Delsarte–Yudin bounds for 180 particles on the sphere S² with the long-range repulsion −r^(3/2)

N = 180 classical particles lie on the unit sphere in ℝ³, and r is the chord between two. The energy E sums −r^(3/2) over all 16110 pairs, and E₀ is its minimum.

Bounds are rounded outwards (lower ones down, upper ones up). Gaps come from the printed bounds, and shares of the gap are rounded so that they add up.

With t = x·y = 1 − r²/2, a pair has f(t) = −(2 − 2t)^(3/4). The zonal polynomials of S² are P₁ = t, P₂ = (3t² − 1)/2, P₃ = (5t³ − 3t)/2, P₄ = (35t⁴ − 30t² + 3)/8, P₅ = (63t⁵ − 70t³ + 15t)/8, P₆ = (231t⁶ − 315t⁴ + 105t² − 5)/16, … By the addition theorem, each structure factor S_k = 1 + (1/90) Σ_pairs P_k(t) is a sum of squares. For h = Σ c_k P_k,
E = 16200 c₀ − 90 h(1) + Σ_pairs (f − h) + 90 Σ_(k≥1) c_k S_k,
so E₀ ≥ 16200 c₀ − 90 h(1) if h ≤ f and c₁, c₂, … ≥ 0.

Where should h touch f? The uniform moments are ⟨t^j⟩ = 0, 1/3, 0, 1/5, 0, 1/7, 0, 1/9, 0, … If S₁ to S_m vanished, a particle's 179 partners would have Σ t^j = 180⟨t^j⟩ − 1 = −1, 59, −1, 35, −1, 173/7, −1, 19, −1, … up to j = m. Rule m, the Gauss or Radau quadrature for these sums, puts w partners at each root t of a polynomial. As f's derivatives are nonnegative, its Hermite interpolant there is an h ≤ f. Each has c_k ≥ 0, and proves E₀ ≥ 90 Σ w f. The last column is the rule's own 1 + Σ w P_(m+1)(t), which no real configuration can make negative. The table skips some m, and its entries are calculated from the unrounded t and w.
m | polynomial | t (w) | f(t) | lower bound | S_(m+1)
1 | 179t + 1 | −0.006 (179) | −1.689 | −27208 | −88
2 | (t + 1)(89t − 29) | −1 (44.75), 0.326 (134.25) | −2.828, −1.251 | −26510 | −98
3 | 88t² + t − 29 | −0.580 (89.49), 0.568 (89.51) | −2.370, −0.8955 | −26301 | −68
4 | (t + 1)(145t² − 56t − 29) | −1 (19.88), −0.294 (91.71), 0.680 (67.4) | −2.828, −2.040, −0.7152 | −26242.4 | −73
5 | 285t³ + 5t² − 169t − 1 | −0.776 (49.7), −0.006 (79.53), 0.764 (49.77) | −2.587, −1.689, −0.5689 | −26212.9 | −57
7 | 287t⁴ + 7t³ − 243t² − 3t + 24 | −0.862 (31.11), −0.344 (58.33), 0.332 (58.34), 0.850 (31.22) | −2.681, −2.099, −1.243, −0.4053 | −26193.0 | −50
15 | degree 8 | −0.961 (9.03), −0.799 (19.83), …, 0.512 (28), 0.781 (19.92), 0.946 (9.55) | −2.787, −2.612, …, −0.9823, −0.5385, −0.1892 | −26182.622 | −33
23 | degree 12 | −0.982 (4.07), −0.908 (9.24), …, 0.723 (14.87), 0.865 (10.74), 0.959 (6.11) | −2.810, −2.730, …, −0.6427, −0.3735, −0.1521 | −26182.2493 | −9.7
24 | degree 13 | −1 (0.98), −0.960 (5.94), …, 0.726 (14.52), 0.866 (10.6), 0.959 (6.08) | −2.828, −2.786, …, −0.6365, −0.3716, −0.1518 | −26182.2483 | 2.7
At m = 25, the rule has a root outside (−1, 1). Rule 24 has S₂₆ = 33, S₂₇ = −3.5, S₂₈ = −12, S₂₉ = 0.80, S₃₀ = −1.8.

For an explicit h of degree 5, round the nodes to −0.8, −0.8, 0, 0, 0.8, 0.8 (doubled where h is tangent). Calculated unrounded and shown to 5 decimals, f's divided differences are
order 0: −2.61353, −2.61353, −1.68179, −1.68179, −0.50297, −0.50297
order 1: 1.08897, 1.16467, 1.26134, 1.47352, 1.88615
order 2: 0.09462, 0.12085, 0.26522, 0.51578
order 3: 0.03278, 0.09024, 0.3132
order 4: 0.03591, 0.13935
order 5: 0.06465
h = −2.61353 + 1.08897(t + 0.8) + 0.09462(t + 0.8)² + 0.03278(t + 0.8)²t + 0.03591(t + 0.8)²t² + 0.06465(t + 0.8)²t²(t − 0.8)
= −1.68179 + 1.26134t + 0.13695t² + 0.04886t³ + 0.08763t⁴ + 0.06465t⁵
= −1.61862 + 1.31837 P₁ + 0.14138 P₂ + 0.04828 P₃ + 0.02003 P₄ + 0.00821 P₅.
Here f − h = (t + 0.8)²t²(t − 0.8)² f⁽⁶⁾(ξ)/720 ≥ 0, h(1) = −0.0824 and E₀ ≥ −26215.

Rule 24 violates S₂₇ ≥ 0. Linear programs go further, with h ≤ f proved in interval arithmetic.
degree | k > 24 held at S_k ≈ 0 | nearest shells t (w) with w ≥ 0.01, uncertified | lower bound | next S_k ≤ −0.002 (k ≤ 58) | seconds
27 | 27 | 0.726 (14.51), 0.866 (10.59), 0.959 (6.08) | −26182.2483 | S₂₈ = −15 | 0.1
28 | 27, 28 | 0.727 (14.44), 0.867 (10.57), 0.96 (6.08) | −26182.2482 | S₂₉ = −14 | 0.1
29 | 27, 28, 29 | 0.728 (14.33), 0.867 (10.54), 0.96 (6.07) | −26182.2480 | S₃₀ = −19 | 0.2
30 | 27, 28, 29, 30 | 0.729 (14.11), 0.867 (10.49), 0.96 (6.06) | −26182.2478 | S₃₁ = −19 | 0.2
58 | 27, 28, 29, 30, 31, 32, 33, 34, 35, 36, 37, 38, 39, 40, 41, 45, 46, 47, 48, 52, 53, 54, 55, 56, 57 | 0.844 (5.78), 0.882 (5.65), 0.96 (5.91) | −26182.24471 | – | 0.5

The best of 60 numerical descents has, numerically, the point group D3, 30 kinds of site and the Delaunay coordinations 5 (×12), 6 (×168), with t from −0.999 to 0.965. Its verified energy gives −26182.24471 ≤ E₀ ≤ −26182.23695. Random positions average −26037.7, so the correlation energy (the amount that the upper bound saves) is 144.5. Relative to the correlation energy, the gap is 710% at degree 1, 227% at 2, 82% at 3, 42% at 4, 21% at 5, 7.4% at 7, 0.27% at 15, 0.0085% at 23, 0.0079% at 24, 0.0079% at 27, 0.0078% at 28, 0.0076% at 29, 0.0075% at 30 and 0.0054% at 58.

Of the remaining gap of 0.00776, Σ (f − h) supplies 45.3% (all shares are uncertified, and from unrounded values). Here the trial's pairs are assigned to the relaxed optimum's nearest shell in t, for the first 7 of 25:
r | partners, relaxed | partners, trial | share of gap
0.283 | 5.91 | 5.93 | 34.8%
0.486 | 5.65 | 5.4 | 4.2%
0.559 | 5.78 | 6.4 | 0.7%
0.732 | 10.7 | 9.9 | 0.3%
0.825 | 5.55 | 6.63 | 0.1%
0.957 | 11.3 | 8.07 | under 0.1%
1.009 | 4.73 | 8 | under 0.1%
The S_k supply 54.7%, with 26.7% from those that the next table leaves out. Forbidding P_k at degree 58 adds the last column to the relative gap. A 0 means zero within the solvers' tolerance.
k | c_k | relaxed S_k | trial S_k | share of gap | loss
1 | 1.32 | 0 | 0 | 0% | 9100%
2 | 0.147 | 0 | 0 | 0% | 552%
20 | 6.00×10⁻⁵ | 0 | 0.10 | 7.0% | 0.032%
21 | 3.32×10⁻⁵ | 0 | 0.27 | 10.6% | 0.018%
22 | 1.46×10⁻⁵ | 0 | 0.10 | 1.7% | 0.0080%
23 | 5.68×10⁻⁶ | 0 | 0.24 | 1.6% | 0.0023%
24 | 0 | 2.1 | 6.3 | 0% | 0
25 | 0 | 16 | 9.6 | 0% | 0
26 | 0 | 3.3 | 1.6 | 0% | 0
27 | 3.09×10⁻⁶ | 0 | 0.84 | 3.0% | 0.0011%
28 | 4.39×10⁻⁶ | 0 | 0.81 | 4.1% | 0.0014%

No slack term can exceed the gap, so a ground state has every r ≥ 0.07 (by interval bounds on the last f − h; the trial's least is 0.263) and S₁ ≤ 0.00776/(90c₁) ≤ 6.6×10⁻⁵, or |Σx| ≤ 0.11.